Barta's bound for the XY model on a 12-site fragment of the square lattice

For 12 spins 1/2, H = Σ (SᵢˣSⱼˣ + SᵢʸSⱼʸ) over 15 bonds: 1–2, 1–6, 2–3, 2–7, 3–4, 3–8, 4–9, 5–6, 6–7, 7–8, 7–11, 8–9, 8–12, 9–10, 11–12. Bound the lowest energy E with total Sᶻ = 0, and the step from E to the lowest energy with Sᶻ = 1.

Bounds are rounded outwards (lower ones down, upper ones up) unless marked “about”, and the stars' minima are rounded down. Errors and the step's range come from the printed bounds.

Rotating the sublattice {1,3,5,7,9,12} by π about z (Marshall) makes every exchange element −1/2, so E ≥ min Hψ/ψ for any ψ > 0 on the 924 configurations with 6 spins down. If a counts antiparallel bonds, ψ = 1 has Hψ/ψ = −0.5a. As a is at most 15 and averages 15×2×6×6/(12×11) = 90/11, −7.5 ≤ E ≤ −4.090.

Take ψ = tᵃ with t = 1.18. Exchanging an antiparallel bond's spins adds −½t^(the change in a) to the diagonal energy. The worst configuration at each a:
a | configurations | down spins of the worst | Hψ/ψ
15 | 2 | {2,4,6,8,10,11} | −½(3t⁻² + 4t⁻³ + 3t⁻⁴ + 4t⁻⁵ + t⁻⁶) ≥ −4.128
13 | 8 | {1,3,5,7,9,11} | −½(t² + 3t⁻² + 8t⁻³ + t⁻⁴) ≥ −4.466
12 | 26 | {1,4,5,7,8,10} | −½(2 + 4t⁻¹ + 2t⁻² + 4t⁻³) ≥ −4.631
11 | 54 | {1,3,5,8,9,11} | −½(t² + 5 + 4t⁻¹ + t⁻²) ≥ −5.251
10 | 112 | {1,2,3,5,9,11} | −½(t³ + 2t + 3 + 2t⁻¹ + t⁻² + t⁻³) ≥ −5.013
9 | 176 | {2,4,5,7,9,11} | −½(2t² + 4t + 3) ≥ −5.253
8 | 204 | {2,3,5,7,8,10} | −½(2t³ + 2t² + 2t + 2) ≥ −5.216
7 | 198 | {2,3,4,5,7,11} | −½(3t³ + 2t² + t + 1) ≥ −4.947
6 | 96 | {5…10} | −½(4t³ + 2t²) ≥ −4.679
5 | 32 | {1,2,6,7,10,11} | −½(t⁶ + t⁴ + 3t²) ≥ −4.408
4 | 14 | {1,4,5,6,9,10} | −½(2t⁵ + 2t³) ≥ −3.931
3 | 2 | {1,2,5,6,7,11} | −½(t⁶ + t⁴ + t²) ≥ −3.016
So E ≥ −5.253. Raising t worsens the row a = 9, and lowering it a = 11. Numerically, those values of a hold 22% and 16% of the true state's weight.

For comparison, a star of d bonds with Sᶻ = m has its lowest level at −Δ/4 − ½√((d+1)²/4 + (Δ² − 1)m²) if |m| ≤ (d − 1)/2, where Δ = 0 is the zz coupling. Its polarized states, at Δd/4, lie higher. H is the sum of the stars of 1, 2, 3 and 4 bonds around {1,3,5,7,9,12}, with the minima −2/4, −½√(1.5² − 1×0.5²), −4/4 and −½√(2.5² − 1×0.5²), so E ≥ −0.5 − 2×0.708 − 2×1 − 1.225 = −5.141.

The eigenvector certifies −4.50455 ≤ E ≤ −4.50454. Barta's and Rayleigh's bounds, each optimized, with parameters counted after symmetry and errors relative to that upper end:
  tᵃ (1 parameter): −5.251 (17%) and −4.390 (2.5%)
  a factor per bond (9 parameters): −4.875 (8.2%) and −4.452 (1.2%)
  + pairs at distance 2 (19 parameters): −4.670 (3.7%) and −4.4952 (0.21%)
  + all pairs (30 parameters, 0.1 s): −4.594 (2.0%) and −4.5010 (0.079%)
Rayleigh's best t is about 1.189, and at its unrounded value Barta's bound is about −5.30.

With 5 spins down, such functions give [−4.495, −4.393]. So by them alone the step lies between −4.495 + 4.501 = 0.006 and −4.393 + 4.594 = 0.201. That sector's eigenvector certifies [−4.39613, −4.39612], and the two eigenvectors narrow the difference to [0.10841, 0.10843].